The ground-state spin of Fe₁₀ as a 10-site fragment of the face-centred cubic lattice

All 10 sites are Fe³⁺ (s = 5/2). H = Σ J Sᵢ·Sⱼ over 15 bonds (model values, cm⁻¹):
J = 40 on 1–2, 1–5, 2–3, 2–4, 2–5, 3–5, 4–6, 5–6, 5–7, 6–8, 6–9, 6–10, 7–9, 8–9, 9–10
Without diagonalizing, which total spin from 0 to 25 has the least energy E(S)? M is the total Sᶻ.

Bounds are rounded outwards (lower ones down, upper ones up). Differences and the percentage come from the printed bounds.

Lieb–Mattis fails on the loop 1–2–5–1, with its 3 antiferromagnetic bonds. A best collinear state turns 2, 5, 6, 9 down and frustrates 2–5, 5–6, 6–9, for an energy −3750 + 2×750 = −2250 and |M| = 5.

S(A) sums the spins on the sites A, and a ⊗ b → c gives the sizes of two spins and of their sum. In a coupled state Sᵢ acts as gᵢS(A) (projection theorem), with g = 1 at first. Joining A to B adds the energy K times the product S(A)·S(B), where K = Σ J gᵢgⱼ over the bonds between them:
  Align S(1,3,7) to 15/2: g = 1/3.
  Align S(2,9) to 5: g = 1/2.
  Align S(4,8,10) to 15/2: g = 1/3.
  S(1,3,7) with S₅, 15/2 ⊗ 5/2 → 5: product (30 − 63.75 − 8.75)/2 = −21.25, K = 3×40×(1/3) = 40, energy −850; g scales by (63.75 − 21.25)/30 = 17/12 and −5/12.
  S(4,8,10) with S₆, 15/2 ⊗ 5/2 → 5: product (30 − 63.75 − 8.75)/2 = −21.25, K = 3×40×(1/3) = 40, energy −850; g scales by (63.75 − 21.25)/30 = 17/12 and −5/12.
  S(1,3,5,7) with S(4,6,8,10), 5 ⊗ 5 → 10: product (110 − 30 − 30)/2 = 25, K = 40×(−5/12)×(−5/12) = 125/18, energy 3125/18; g scales by 1/2 and 1/2.
  S(1,3…8,10) with S(2,9), 10 ⊗ 5 → 5: product (30 − 110 − 30)/2 = −55, K = 6×40×(17/72)×(1/2) + 2×40×(−5/24)×(1/2) = 20, energy −1100.
So min E ≤ −2×850 + 3125/18 − 1100 = −47275/18, with S = 5. A matrix-product state certifies E(6) ≤ −2877.8. Any sector with a lower bound above that is out.

Split H − 244M into solvable pieces, whose minima add up to a lower bound. M′ is a piece's own M:
  4 S₄·S₆ − 8M′ is least at 5/2 ⊗ 5/2 → 1: 4×(−7.75) − 8×1 = −39; likewise S₅·S₇
  20 S₂·S(1,4) − 72M′ is least at 5/2 ⊗ 5 → 7/2: 20×(−11.5) − 72×(7/2) = −482; likewise S₂·S(3,4), S₉·S(7,8) and S₉·S(7,10)
  8 S₅·S(1,3) − 44M′ is least at 5/2 ⊗ 5 → 9/2: 8×(−7) − 44×(9/2) = −254; likewise S₆·S(8,10)
  4 S₅·S(1,7) − 18M′ is least at 5/2 ⊗ 5 → 7/2: 4×(−11.5) − 18×(7/2) = −109; likewise S₅·S(3,7), S₆·S(4,8) and S₆·S(4,10)
  20 S₅·S(6,7) is least at 5/2 ⊗ 5 → 5/2: 20×(−15) = −300; likewise S₆·S(4,5)
  8 S₅·S(1,3,7) − 56M′ is least at 5/2 ⊗ 15/2 → 6: 8×(−15.25) − 56×6 = −458; likewise S₆·S(4,8,10)
  10 S(1,2,5)² − 50M′ is least at spin 3/2: 10×3.75 − 50×(3/2) = −37.5; likewise S(2,3,5)², S(6,8,9)² and S(6,9,10)²
Bonds in several pieces get their full J: 2×20 = 40 on 1–2, 2–4, 2–5, 5–6; 20 + 2×8 + 4 = 40 on 1–5; 20 + 8 + 3×4 = 40 on 4–6 (and bonds equivalent by symmetry). The pieces' fields total 72 + 56 + 50 + 44 + 18 = 240 on 1, 3, 8, 10; 2×72 + 2×50 = 244 on 2, 9; 2×72 + 56 + 2×18 + 8 = 244 on 4, 7; 56 + 2×50 + 44 + 2×18 + 8 = 244 on 5, 6. The field missing on single spins costs at most 4×4×(5/2) = 40. Subtract the squares' s(s+1) terms, 1050. The sum is −2×39 − 4×482 − 2×254 − 4×109 − 2×300 − 2×458 − 4×37.5 − 40 − 1050 = −5706, so at M = S, E(S) ≥ −5706 + 244S. That reaches −2877.8 at S ≈ 11.59, and excludes S ≥ 12.

A moment bound minimizes ⟨H⟩ requiring only ⟨O†O⟩ ≥ 0 for spin polynomials O of a given degree (at degree 3, scalars and vectors on connected sites), and that S² acts as S(S+1) in the moments used. Optimality adds two facts about a sector's lowest state: ⟨[H, Sᵢ·Sⱼ×Sₖ]⟩ = 0, and ⟨[O, [H, O]]⟩ ≥ 0 for O = Σ c Sᵢ·Sⱼ. Certified bounds on E(S) (costs are for S = 6), with a dash where one wasn't run:
S | multiplets | degree 1 (17 moments, <0.1 s) ≥ | degree 2 (290, 0.2 s) ≥ | + optimality (290, 0.3 s) ≥ | + degree 3 (1302, 2 s) ≥ | trial ≤
0 | 70,146 | −3346.5 | −2786.9 | – | – | –
1 | 204,050 | −3355.3 | −2798.2 | – | – | –
2 | 319,725 | −3372.9 | −2815.9 | – | – | –
3 | 407,925 | −3399.1 | −2840.4 | – | – | –
4 | 463,155 | −3433.9 | −2869.4 | – | – | –
5 | 484,155 | −3476.8 | −2897.8 | −2890.3 | −2870.0 | −2863.8
6 | 473,670 | −3511.9 | −2908.4 | −2902.0 | −2881.7 | −2877.8
7 | 437,590 | −3521.6 | −2882.9 | −2877.1 | −2855.2 | −2852.0
8 | 383,670 | −3496.0 | −2815.8 | – | – | –
9 | 320,166 | −3429.2 | −2705.1 | – | – | –
10 | 254,639 | −3320.6 | −2552.6 | – | – | –
11 | 193,095 | −3172.0 | −2362.5 | – | – | –
The spins not listed are already excluded.

Degree 1 removes none; degree 2 removes S = 0 to 4 and 8 to 11; optimality removes S = 7; degree 3 removes S = 5. E(6) is enclosed to 3.9 cm⁻¹ (0.14% of 2877.8). So the ground state has S = 6, and not the collinear 5. The lowest level of another spin lies between −2870 + 2877.8 = 7.8 and −2863.8 + 2881.7 = 17.9 cm⁻¹ higher.

Uncertified mean ⟨Sᶻᵢ⟩ at M = S = 6 in the last relaxation (trial state in brackets): 2.10 (2.10) on {1,3,8,10}, −1.91 (−1.91) on {2,9}, 1.68 (1.68) on {4,7}, −0.96 (−0.97) on {5,6}. Over all sites they add up to M, apart from rounding.